Slowest relaxation of a stirred mixture of 3 species

N particles react by
2A ⇌ 2B, k = 2 forward, 18 back
2A ⇌ B + C, k = 1 forward, 9 back
A + B ⇌ A + C, k = 3 forward, 3 back
A + B ⇌ 2C, k = 3 forward, 9 back
A + C ⇌ 2C, k = 1 forward, 3 back
at rates k·nn′/N, or k·n(n − 1)/N for like reactants. Bound the master equation's least nonzero decay rate Δ, over all compositions, as N → ∞.

All bounds are rounded outwards (lower ones down, upper ones up). The percentage width comes from the printed bounds.

Write dp/dt = −Hp/N. Detailed balance holds at A:B:C = 3:1:1, so H is similar to a sum of positive terms hᵢⱼ, one for each pair of particles. Two particles: H = [[6,−36,−9], [−4,36,0], [−2,0,9]] on AA,BB,BC; H = [[6,−3,−18], [−3,4,−6], [−3,−1,24]] on AB,AC,CC. So a pair term has norm at most 40.274.

Upper bounds. The fractions obey a′ = −6a² − 3ab − ac + 36b² + 18bc + 12c², b′ = 5a² − 6ab + 3ac − 36b² − 9bc + 9c², c′ = a² + 9ab − 2ac − 9bc − 21c². Near an equilibrium, linear observables are eigenfunctions up to an error of order 1/√N, so each nonzero eigenvalue x of the linearized dynamics is at least Δ. Its matrix is minus the Jacobian. For example, by composition A:B:C,
3:1:1 has [[40,−81,−39], [−27,99,−18], [−13,−18,57]]/5, x(5x² − 196x + 1773) = 0, so Δ ≤ (98 − √739)/5 ≤ 14.1631.

Lower bounds. H² sums products of pair terms that coincide (≥ 0), share one particle (T) or are disjoint (R ≥ 0). If T + tR ≥ κH for n particles and some fixed t, averaging over the n-subsets of N particles gives T + tR(n − 3)/(N − 3) ≥ κH(N − 2)/(n − 2). For large N the left side is at most H², so Δ ≥ κ/(n − 2). For n = 3, κ is the least generalized eigenvalue away from the zero mode. On the class of connected states on which H acts:
AAA,AAB,AAC,ABB,ABC,ACC,BBB,BBC,BCC,CCC: H = [[18,0,0,−36,−9,0,0,0,0,0], [0,18,−6,0,0,−18,−108,−18,0,0], [0,−6,14,0,0,−6,0,−36,−18,0], [−12,0,0,48,−3,0,0,0,−18,0], [−6,0,0,−6,19,−6,0,0,−6,−54], [0,−6,−2,0,−3,32,0,0,0,−18], [0,−4,0,0,0,0,108,0,0,0], [0,−2,−4,0,0,0,0,54,0,0], [0,0,−2,−6,−1,0,0,0,42,0], [0,0,0,0,−3,−2,0,0,0,72]], T = [[216,0,0,−810,−90,54,0,0,702,486], [0,540,−60,0,54,−342,−9072,−810,108,324], [0,−60,164,108,36,−54,648,−828,−738,108], [−270,0,36,1224,−99,18,0,0,−1080,162], [−60,36,24,−198,390,−174,0,0,−144,−3240], [18,−114,−18,18,−87,500,648,180,54,−1368], [0,−336,24,0,0,72,7776,0,0,0], [0,−90,−92,0,0,60,0,1458,0,0], [78,12,−82,−360,−24,18,0,0,1080,54], [18,12,4,18,−180,−152,0,0,18,3474]], κ = −13.76
That proves nothing.

Lower bounds on Δ as n grows. Knabe's version uses only the n-particle gap ε and the pair term's norm, and the other columns are κ/(n − 2):
n | largest matrix | gap ε of H ≥ | Knabe (ε − 40.274)/(n − 2) | t = 0 | t = 1 | t = 100 | seconds
3 | 10 | 2.664 | none | fails (≈ −14) | fails (≈ −14) | fails (≈ −14) | 0.02
4 | 15 | 7.589 | none | fails (≈ −7.9) | fails (≈ −5.3) | 5.32 | 0.03
5 | 21 | 14.67 | none | fails (≈ −5.0) | fails (≈ −1.4) | 14.064 | 0.03
7 | 36 | 35.29 | none | fails (≈ −2.0) | 3.12 | 14.121 | 0.03
10 | 66 | 82.45 | 5.272 | 0.0262 | 7.78 | 14.140 | 0.05
15 | 136 | 191.2 | 11.6 | 1.50 | 13.0 | 14.149 | 0.1
25 | 351 | 333.1 | 12.7 | 2.65 | 13.54 | 14.1559 | 0.7

So 14.1559 ≤ Δ ≤ 14.1631, a width of 0.051% of the upper bound. A worst state (uncertified) at n = 25, t = 100 has mean composition 59:19:22%, against 60:20:20% for the best equilibrium above.